# A lower bound from local energies: 5 electrons in 4 orbitals of CH₂=CH···Cl···H with Cl 1.88 Å from C2 and 2.53 Å from H7

The reacting complex CH₂=CH···Cl···H, with Cl 1.88 Å from C2 and 2.53 Å from H7, in a straight line. We keep 5 electrons in 4 atom-centred combinations of ROHF/6-31G orbitals of the doublet, and freeze the other 28. They are 1 = sp(Cl→C2), 2 = sp(C2→Cl), 3 = p(Cl), 4 = s(H7). Only the Coulomb integrals (pp|qq) and the larger exchange integrals (pq|pq) are kept, and the mean field of the others is included in h. Off-diagonal elements of h that are smaller than 30 millihartree are dropped.

H = Σ h_pq E_pq + ½ Σ (pq|rs) (E_pq E_rs − δ_qr E_ps), where E_pq = a†_p↑ a_q↑ + a†_p↓ a_q↓. It is defined by these rounded integrals, in units of 10 millihartree, with h_pq = h_qp and (pq|rs) = (qp|rs) = (rs|pq). Any others are zero.
h11 = −215, h22 = −162, h33 = −199, h44 = −122, h12 = −29, h14 = 5
(11|11) = 62, (11|22) = 39, (11|33) = 50, (11|44) = 20, (22|22) = 74, (22|33) = 30, (22|44) = 13, (33|33) = 52, (33|44) = 20, (44|44) = 64
(13|13) = 4

Proved bounds are rounded outwards, and the gaps between them come from the printed numbers. Means, estimates and other approximate numbers below are rounded one at a time, so a list of them can miss its exact total in the last digit, and one that shows as zero may just be small. The bounds and gains that are used to compare choices come from unrounded coefficients, so a proof with rounded ones can differ from them. Choices that are combined are tuned again together, so their gains do not simply add.

The aim is to bound the lowest energy E with three up and two down electrons from below, using only a guess at the sizes of the ground state's amplitudes.

## A trial state

For an upper bound use a Gutzwiller state ψ. Start from the determinant with these molecular orbitals, given as unnormalized combinations of orbitals 1 to 4:
two electrons in each of (10, 10, 0, −1) and (0, 0, 1, 0)
one up electron in (0, 1, 0, 10)
Expand it in occupations of the original orbitals, and multiply each term by g_p for every doubly occupied p, with g = (1, 0.6, 1, 0.8).
Let z1 be the number of electrons in orbital 1 minus one, m1 its up electrons minus its down electrons, and so on. Summing exactly over the determinants of ψ gives, after rounding,
⟨z⟩ ≈ (0.19, −0.19, 1.00, 0.00)
⟨z²⟩ ≈ (0.41, 0.40, 1.00, 0.01)
The off-diagonal elements of h contribute −55.93 to its energy and the rest of H −567.99, both rounded up, so E ≤ −623.92.

## One square for each pair of determinants

Choose any positive number u_I for each determinant I. If H connects I and J by the element t, take the vector v = u_J |I⟩ ± u_I |J⟩, with the sign of t. The nonnegative operator |t| v v†/(u_I u_J) has that same element, and has |t| u_J/u_I and |t| u_I/u_J on its diagonal. Subtracting one of these for every such pair leaves a diagonal operator, with the values
e_I = H_II − Σ_J |H_IJ| u_J/u_I, summed over J ≠ I.
So E is at least the lowest of these local energies, which is Barta's inequality. The off-diagonal elements of H are the h_pq, for an electron that moves between p and q, and the exchange integrals (pq|pq), for two opposite spins that change places or a pair that moves. Measure the local energies from −577, the lowest H_II, and write a determinant by what each orbital holds.

Taking every u = 1 gives Gershgorin's bound.

The lowest local energies are those of these determinants, and of any with the same sum:
|↓↑2↑⟩: 0 − 2·29 − 2·5 = −68
|↑↓2↑⟩: 0 − 2·29 = −58
|202↑⟩: 13 − 2·29 − 5 = −50
So E ≥ −577 − 68 = −645. The mean local energy, weighted by u², is about −1.00.
That mean is the energy of u itself when the signs are ignored, so no choice of u can give a bound above it.

## Improving the guess

Raising u for a determinant raises its own local energy and lowers its neighbours'. So u should grow where the local energy is lowest. Take u to be a product of factors g^f, like a Jastrow factor, where each f is a simple function of the occupations. These are the families to try:
- each orbital's charge: z1, z2, z3, z4
- Gutzwiller factors: z1², z2², z3², z4²
- each orbital's spin: m1, m2, m3, m4
- spins across the strong hops: m1 m2
- charges across the strong hops: z1 z2
- both ends of a strong hop charged: z1² z2²
- other pairs of charges: z1 z3, z1 z4, z2 z3, z3 z4
- other coupled spins: m1 m3, m1 m4
A family is promising if it accounts for much of the variation in the local energy. So each round shows the share of its variance, weighted by u², that a least-squares fit gains from the family. But the bound depends only on the lowest local energies, so a family helps only if it tells those determinants from their neighbours. The last column is the lowest local energy with that family added, when all the g are tuned to make it highest (computed, not proved). We take the best by that column, for up to four rounds. After each choice we tune the g with a preference for values near 1, round them, and then adjust them in steps of 0.01 to raise the bound. That preference, as well as the rounding, can leave the bound below the value in the table.

## Round 1

| family | share of the variance | lowest local energy |
| --- | --- | --- |
| each orbital's charge | 40% | −68.0 |
| Gutzwiller factors | 50% | −53.0 |
| each orbital's spin | 12% | −58.9 |
| spins across the strong hops | 21% | −58.9 |
| charges across the strong hops | 15% | −60.0 |
| both ends of a strong hop charged | 3% | −60.0 |
| other pairs of charges | 42% | −62.2 |
| other coupled spins | 2% | −62.8 |

Take Gutzwiller factors. Tuning, rounding and adjusting the g gives
u = 1.1^(z1²) · 0.81^(z2²) · 0.15^(z4²)

The lowest local energies are those of these determinants, and of any with the same sum, where the ratios are shown rounded:
|↓↑2↑⟩: 0 − 58·0.891 − 10·0.165 ≈ −53.33
|↑↓2↑⟩: 0 − 58·0.891 ≈ −51.68
|202↑⟩: 13 − 58·1.1223 − 5·0.1364 ≈ −52.78
So E ≥ −577 − 53.33 = −630.33. The mean local energy, weighted by u², is about −17.59.

## Round 2

| family | share of the variance | lowest local energy |
| --- | --- | --- |
| each orbital's charge | 58% | −47.9 |
| each orbital's spin | 9% | −52.4 |
| spins across the strong hops | 21% | −52.7 |
| charges across the strong hops | 53% | −52.9 |
| both ends of a strong hop charged | 0% | −52.9 |
| other pairs of charges | 58% | −47.7 |
| other coupled spins | 3% | −52.6 |

Take other pairs of charges. Tuning, rounding and adjusting the g gives
u = 1.04^(z1²) · 0.76^(z2²) · 0.17^(z4²) · 1.69^(z1 z3) · 1.14^(z1 z4) · 1.39^(z2 z3) · 1.55^(z3 z4)

The lowest local energies are those of these determinants, and of any with the same sum, where the ratios are shown rounded:
|↓↑2↑⟩: 0 − 29·0.9610 − 29·0.6501 − 5·0.1691 − 5·0.1422 ≈ −48.28
|202↑⟩: 13 − 58·1.0406 − 5·0.1499 ≈ −48.10
|02↑2⟩: 100 − 58·1.4423 − 10·6.4480 ≈ −48.13
So E ≥ −577 − 48.28 = −625.28. The mean local energy, weighted by u², is about −22.91.

## Round 3

| family | share of the variance | lowest local energy |
| --- | --- | --- |
| each orbital's charge | 1% | −47.6 |
| each orbital's spin | 16% | −47.1 |
| spins across the strong hops | 35% | −47.4 |
| charges across the strong hops | 1% | −47.6 |
| both ends of a strong hop charged | 0% | −47.6 |
| other coupled spins | 5% | −47.3 |

Take each orbital's spin. Tuning, rounding and adjusting the g gives
u = 1.01^(z1²) · 0.78^(z2²) · 0.44^(z4²) · 1.72^(z1 z3) · 1.23^(z1 z4) · 1.41^(z2 z3) · 1.41^(z3 z4) · 0.65^(m1) · 0.65^(m2) · 2.37^(m4)

The lowest local energies are those of these determinants, and of any with the same sum, where the ratios are shown rounded:
|↓↑2↑⟩: 0 − 29·0.961 − 29·0.646 − 5·0.121 − 5·0.081 ≈ −47.61
|202↑⟩: 13 − 58·1.0406 − 5·0.0979 ≈ −47.84
|0↑22⟩: 55 − 5·12.3105 − 29·1.1587 − 5·0.9260 − 4·0.7610 ≈ −47.83
So E ≥ −577 − 47.85 = −624.85. The mean local energy, weighted by u², is about −25.33.

## Round 4

| family | share of the variance | lowest local energy |
| --- | --- | --- |
| each orbital's charge | 1% | −47.0 |
| spins across the strong hops | 1% | −47.0 |
| charges across the strong hops | 1% | −47.0 |
| both ends of a strong hop charged | 0% | −47.0 |
| other coupled spins | 1% | −47.0 |

None of these beats the previous table's best by more than 2 millihartree, so stop.

## Where the slack is

The bound is about 0.93 below the upper bound. In ψ the squares account for 0.33 of that, and local energies above the lowest for 0.59. Rounding accounts for the remaining 0.01. A perfect u would give about −623.99 (computed, not proved), which is the lowest energy if every off-diagonal element of H is made negative. That is E itself, to these digits, so the fermions' signs cost nothing here.

## Result

So −624.85 ≤ E ≤ −623.92 is proved for this Hamiltonian. The window is 0.93 wide (about 9.3 millihartree). Diagonalizing in floating point gives E ≈ −623.99, which isn't part of the proof.

# The same method for 5 electrons in 4 orbitals of CH₂=CH···Cl···H with Cl 2.01 Å from C2 and 2.02 Å from H7

The reacting complex CH₂=CH···Cl···H, with Cl 2.01 Å from C2 and 2.02 Å from H7, in a straight line. We keep 5 electrons in 4 atom-centred combinations of ROHF/6-31G orbitals of the doublet, and freeze the other 28. They are 1 = sp(Cl→C2), 2 = sp(C2→Cl), 3 = p(Cl), 4 = s(H7). Only the Coulomb integrals (pp|qq) and the larger exchange integrals (pq|pq) are kept, and the mean field of the others is included in h.

H = Σ h_pq E_pq + ½ Σ (pq|rs) (E_pq E_rs − δ_qr E_ps), where E_pq = a†_p↑ a_q↑ + a†_p↓ a_q↓. It is defined by these rounded integrals, in units of 10 millihartree, with h_pq = h_qp and (pq|rs) = (qp|rs) = (rs|pq). Any others are zero.
h11 = −214, h22 = −153, h33 = −202, h44 = −135, h12 = −23, h14 = 11, h24 = −3
(11|11) = 60, (11|22) = 36, (11|33) = 49, (11|44) = 25, (22|22) = 72, (22|33) = 28, (22|44) = 14, (33|33) = 52, (33|44) = 24, (44|44) = 64
(13|13) = 4

The aim is to bound the lowest energy E with three up and two down electrons from below, using only a guess at the sizes of the ground state's amplitudes.

## A trial state

For an upper bound use a Gutzwiller state ψ. Start from the determinant with these molecular orbitals, given as unnormalized combinations of orbitals 1 to 4:
two electrons in each of (5, 5, 0, −2) and (0, 0, 1, 0)
one up electron in (0, 2, 0, 5)
Expand it in occupations of the original orbitals, and multiply each term by g_p for every doubly occupied p, with g = (1, 0.5, 1, 0.4).
Summing exactly over the determinants of ψ gives, after rounding,
⟨z⟩ ≈ (0.20, −0.16, 1.00, −0.04)
⟨z²⟩ ≈ (0.39, 0.35, 1.00, 0.07)
The off-diagonal elements of h contribute −47.148 to its energy and the rest of H −571.592, both rounded up, so E ≤ −618.74.

## One square for each pair of determinants

The off-diagonal elements of H are the h_pq, for an electron that moves between p and q, and the exchange integrals (pq|pq), for two opposite spins that change places or a pair that moves. Measure the local energies from −581, the lowest H_II, and write a determinant by what each orbital holds.

Taking every u = 1 gives Gershgorin's bound.

The lowest local energies are those of these determinants, and of any with the same sum:
|↓↑2↑⟩: 0 − 2·23 − 2·11 = −68
|↑↓2↑⟩: 0 − 2·23 − 2·3 = −52
|202↑⟩: 12 − 2·23 − 11 − 3 = −48
So E ≥ −581 − 68 = −649. The mean local energy, weighted by u², is about −3.83.

## Improving the guess

Take u to be a product of factors g^f, like a Jastrow factor, where each f is a simple function of the occupations. These are the families to try:
- each orbital's charge: z1, z2, z3, z4
- Gutzwiller factors: z1², z2², z3², z4²
- each orbital's spin: m1, m2, m3, m4
- spins across the strong hops: m1 m2, m1 m4
- charges across the strong hops: z1 z2, z1 z4
- both ends of a strong hop charged: z1² z2², z1² z4²
- other pairs of charges: z1 z3, z2 z3, z2 z4, z3 z4
- other coupled spins: m1 m3, m2 m4
The last column is the lowest local energy with that family added, when all the g are tuned to make it highest (computed, not proved).

## Round 1

| family | share of the variance | lowest local energy |
| --- | --- | --- |
| each orbital's charge | 52% | −68.0 |
| Gutzwiller factors | 53% | −47.8 |
| each orbital's spin | 9% | −53.5 |
| spins across the strong hops | 19% | −53.5 |
| charges across the strong hops | 9% | −54.2 |
| both ends of a strong hop charged | 9% | −54.2 |
| other pairs of charges | 35% | −68.0 |
| other coupled spins | 3% | −59.5 |

Take Gutzwiller factors. Tuning, rounding and adjusting the g gives
u = 1.17^(z1²) · 0.71^(z2²) · 0.36^(z4²)

The lowest local energies are those of these determinants, and of any with the same sum, where the ratios are shown rounded:
|202↑⟩: 12 − 46·1.2038 − 11·0.3077 − 3·0.5070 ≈ −48.28
|2↑20⟩: 24 − 22·2.374 − 23·0.607 − 3·1.972 ≈ −48.11
|↑022⟩: 49 − 23·1.648 − 11·3.250 − 6·3.912 ≈ −48.13
So E ≥ −581 − 48.29 = −629.29. The mean local energy, weighted by u², is about −15.16.

## Round 2

| family | share of the variance | lowest local energy |
| --- | --- | --- |
| each orbital's charge | 67% | −42.9 |
| each orbital's spin | 6% | −44.5 |
| spins across the strong hops | 13% | −44.8 |
| charges across the strong hops | 52% | −47.8 |
| both ends of a strong hop charged | 1% | −47.8 |
| other pairs of charges | 66% | −42.4 |
| other coupled spins | 2% | −45.7 |

Take other pairs of charges. Tuning, rounding and adjusting the g gives
u = 1.06^(z1²) · 0.68^(z2²) · 0.37^(z4²) · 1.71^(z1 z3) · 1.34^(z2 z3) · 1.01^(z2 z4) · 1.5^(z3 z4)

The lowest local energies are those of these determinants, and of any with the same sum, where the ratios are shown rounded:
|↓↑2↑⟩: 0 − 23·0.9198 − 23·0.5648 − 11·0.4471 − 11·0.3440 ≈ −42.85
|202↑⟩: 12 − 46·1.0872 − 11·0.3032 − 3·0.4861 ≈ −42.80
|2↑20⟩: 24 − 22·2.2366 − 23·0.4977 − 3·2.0573 ≈ −42.82
So E ≥ −581 − 42.85 = −623.85. The mean local energy, weighted by u², is about −20.51.

## Round 3

| family | share of the variance | lowest local energy |
| --- | --- | --- |
| each orbital's charge | 3% | −42.4 |
| each orbital's spin | 12% | −38.9 |
| spins across the strong hops | 22% | −39.2 |
| charges across the strong hops | 3% | −42.4 |
| both ends of a strong hop charged | 2% | −42.4 |
| other coupled spins | 4% | −40.3 |

Take each orbital's spin. Tuning, rounding and adjusting the g gives
u = 0.93^(z1²) · 0.8^(z2²) · 0.67^(z4²) · 1.71^(z1 z3) · 1.32^(z2 z3) · 1.12^(z2 z4) · 1.44^(z3 z4) · 0.73^(m1) · 0.78^(m2) · 1.73^(m4)

The lowest local energies are those of these determinants, and of any with the same sum, where the ratios are shown rounded:
|↑↑2↓⟩: 0 − 11·1.7535 − 11·1.2435 − 3·1.1579 − 3·0.9730 ≈ −39.36
|202↑⟩: 12 − 23·1.1086 − 23·0.9710 − 11·0.2286 − 3·0.3461 ≈ −39.38
|022↑⟩: 48 − 23·1.8605 − 23·1.6296 − 11·0.3223 − 4·0.5739 − 3·0.4119 ≈ −39.35
So E ≥ −581 − 39.39 = −620.39. The mean local energy, weighted by u², is about −20.12.

## Round 4

| family | share of the variance | lowest local energy |
| --- | --- | --- |
| each orbital's charge | 3% | −38.9 |
| spins across the strong hops | 3% | −38.9 |
| charges across the strong hops | 3% | −38.9 |
| both ends of a strong hop charged | 1% | −38.9 |
| other coupled spins | 3% | −38.9 |

None of these beats the previous table's best by more than 2 millihartree, so stop.

## Where the slack is

The bound is about 1.65 below the upper bound. In ψ the squares account for 1.36 of that, and local energies above the lowest for 0.29. A perfect u would give about −619.90 (computed, not proved), which is the lowest energy if every off-diagonal element of H is made negative. The rest of the way to E is the price of ignoring the signs, which can't all be favourable around every loop of moves.

## Result

So −620.39 ≤ E ≤ −618.74 is proved for this Hamiltonian. The window is 1.65 wide (about 17 millihartree). Diagonalizing in floating point gives E ≈ −618.84, which isn't part of the proof.

# The same method for 5 electrons in 4 orbitals of CH₂=CH···Cl···H with Cl 2.19 Å from C2 and 1.74 Å from H7

The reacting complex CH₂=CH···Cl···H, with Cl 2.19 Å from C2 and 1.74 Å from H7, in a straight line. We keep 5 electrons in 4 atom-centred combinations of ROHF/6-31G orbitals of the doublet, and freeze the other 28. They are 1 = p(Cl→C2), 2 = sp(C2→Cl), 3 = pz(Cl), 4 = s(H7). Only the Coulomb integrals (pp|qq) and the larger exchange integrals (pq|pq) are kept, and the mean field of the others is included in h.

H = Σ h_pq E_pq + ½ Σ (pq|rs) (E_pq E_rs − δ_qr E_ps), where E_pq = a†_p↑ a_q↑ + a†_p↓ a_q↓. It is defined by these rounded integrals, in units of 10 millihartree, with h_pq = h_qp and (pq|rs) = (qp|rs) = (rs|pq). Any others are zero.
h11 = −210, h22 = −142, h33 = −204, h44 = −144, h12 = −17, h14 = 15, h24 = −4
(11|11) = 57, (11|22) = 32, (11|33) = 48, (11|44) = 28, (22|22) = 67, (22|33) = 26, (22|44) = 15, (33|33) = 52, (33|44) = 27, (44|44) = 64
(13|13) = 3

The aim is to bound the lowest energy E with three up and two down electrons from below, using only a guess at the sizes of the ground state's amplitudes.

## A trial state

For an upper bound use a Gutzwiller state ψ. Start from the determinant with these molecular orbitals, given as unnormalized combinations of orbitals 1 to 4:
two electrons in each of (5, 4, 0, −4) and (0, 0, 1, 0)
one up electron in (1, 8, 0, 10)
Expand it in occupations of the original orbitals, and multiply each term by g_p for every doubly occupied p, with g = (1, 0.4, 1, 0.4).
Summing exactly over the determinants of ψ gives, after rounding,
⟨z⟩ ≈ (0.23, −0.19, 1.00, −0.04)
⟨z²⟩ ≈ (0.39, 0.29, 1.00, 0.17)
The off-diagonal elements of h contribute −40.819 to its energy and the rest of H −568.577, both rounded up, so E ≤ −609.39.

## One square for each pair of determinants

The off-diagonal elements of H are the h_pq, for an electron that moves between p and q, and the exchange integrals (pq|pq), for two opposite spins that change places or a pair that moves. Measure the local energies from −578, the lowest H_II, and write a determinant by what each orbital holds.

Taking every u = 1 gives Gershgorin's bound.

The lowest local energies are those of these determinants, and of any with the same sum:
|↓↑2↑⟩: 0 − 2·17 − 2·15 = −64
|↑↓2↑⟩: 0 − 2·17 − 2·4 = −42
|202↑⟩: 11 − 2·17 − 15 − 4 = −42
So E ≥ −578 − 64 = −642. The mean local energy, weighted by u², is about −2.67.

## Improving the guess

Take u to be a product of factors g^f, like a Jastrow factor, where each f is a simple function of the occupations. These are the families to try:
- each orbital's charge: z1, z2, z3, z4
- Gutzwiller factors: z1², z2², z3², z4²
- each orbital's spin: m1, m2, m3, m4
- spins across the strong hops: m1 m2, m1 m4
- charges across the strong hops: z1 z2, z1 z4
- both ends of a strong hop charged: z1² z2², z1² z4²
- other pairs of charges: z1 z3, z2 z3, z2 z4, z3 z4
- other coupled spins: m1 m3, m2 m4
The last column is the lowest local energy with that family added, when all the g are tuned to make it highest (computed, not proved).

## Round 1

| family | share of the variance | lowest local energy |
| --- | --- | --- |
| each orbital's charge | 60% | −64.0 |
| Gutzwiller factors | 53% | −44.0 |
| each orbital's spin | 8% | −49.5 |
| spins across the strong hops | 16% | −46.6 |
| charges across the strong hops | 5% | −50.5 |
| both ends of a strong hop charged | 8% | −50.5 |
| other pairs of charges | 39% | −64.0 |
| other coupled spins | 4% | −51.8 |

Take Gutzwiller factors. Tuning, rounding and adjusting the g gives
u = 1.18^(z1²) · 0.64^(z2²) · 0.52^(z4²)

The lowest local energies are those of these determinants, and of any with the same sum, where the ratios are shown rounded:
|↓↑2↑⟩: 0 − 34·0.7552 − 30·0.6136 ≈ −44.08
|2↑20⟩: 19 − 30·1.630 − 17·0.542 − 4·1.231 ≈ −44.04
|↑022⟩: 45 − 15·2.269 − 17·1.844 − 8·3.005 ≈ −44.42
So E ≥ −578 − 44.43 = −622.43. The mean local energy, weighted by u², is about −13.06.

## Round 2

| family | share of the variance | lowest local energy |
| --- | --- | --- |
| each orbital's charge | 73% | −38.9 |
| each orbital's spin | 5% | −38.8 |
| spins across the strong hops | 8% | −38.8 |
| charges across the strong hops | 45% | −44.0 |
| both ends of a strong hop charged | 1% | −44.0 |
| other pairs of charges | 72% | −38.6 |
| other coupled spins | 2% | −39.7 |

Take other pairs of charges. Tuning, rounding and adjusting the g gives
u = 1.01^(z1²) · 0.62^(z2²) · 0.54^(z4²) · 1.63^(z1 z3) · 1.22^(z2 z3) · 1.08^(z2 z4) · 1.35^(z3 z4)

The lowest local energies are those of these determinants, and of any with the same sum, where the ratios are shown rounded:
|202↑⟩: 11 − 34·1.1953 − 15·0.4100 − 4·0.7871 ≈ −38.94
|2↑20⟩: 19 − 30·1.5186 − 17·0.4254 − 4·1.2705 ≈ −38.87
|0↑22⟩: 46 − 30·2.214 − 17·0.759 − 4·1.038 − 3·0.549 ≈ −39.12
So E ≥ −578 − 39.13 = −617.13. The mean local energy, weighted by u², is about −18.00.

## Round 3

| family | share of the variance | lowest local energy |
| --- | --- | --- |
| each orbital's charge | 2% | −38.6 |
| each orbital's spin | 8% | −33.6 |
| spins across the strong hops | 11% | −33.6 |
| charges across the strong hops | 2% | −38.6 |
| both ends of a strong hop charged | 1% | −38.6 |
| other coupled spins | 3% | −34.3 |

Take each orbital's spin. Tuning, rounding and adjusting the g gives
u = 0.9^(z1²) · 0.77^(z2²) · 0.73^(z4²) · 1.63^(z1 z3) · 1.19^(z2 z3) · 1.24^(z2 z4) · 1.34^(z3 z4) · 0.82^(m1) · 1.2^(m4)

The lowest local energies are those of these determinants, and of any with the same sum, where the ratios are shown rounded:
|↓↑2↑⟩: 0 − 17·0.778 − 15·0.546 − 17·0.415 − 15·0.369 ≈ −34.01
|2↑20⟩: 19 − 15·1.83113 − 15·0.85504 − 17·0.41305 − 4·1.42530 ≈ −34.02
|20↑2⟩: 46 − 17·2.1821 − 17·1.4672 − 4·2.6472 − 4·1.8383 ≈ −33.98
So E ≥ −578 − 34.02 = −612.02. The mean local energy, weighted by u², is about −16.08.

## Round 4

| family | share of the variance | lowest local energy |
| --- | --- | --- |
| each orbital's charge | 2% | −33.6 |
| spins across the strong hops | 3% | −33.6 |
| charges across the strong hops | 2% | −33.6 |
| both ends of a strong hop charged | 1% | −33.6 |
| other coupled spins | 3% | −33.6 |

None of these beats the previous table's best by more than 2 millihartree, so stop.

## Where the slack is

The bound is about 2.63 below the upper bound. In ψ the squares account for 2.37 of that, and local energies above the lowest for 0.25. Rounding accounts for the remaining 0.01. A perfect u would give about −611.55 (computed, not proved), which is the lowest energy if every off-diagonal element of H is made negative. The rest of the way to E is the price of ignoring the signs, which can't all be favourable around every loop of moves.

## Result

So −612.02 ≤ E ≤ −609.39 is proved for this Hamiltonian. The window is 2.63 wide (about 26 millihartree). Diagonalizing in floating point gives E ≈ −609.51, which isn't part of the proof.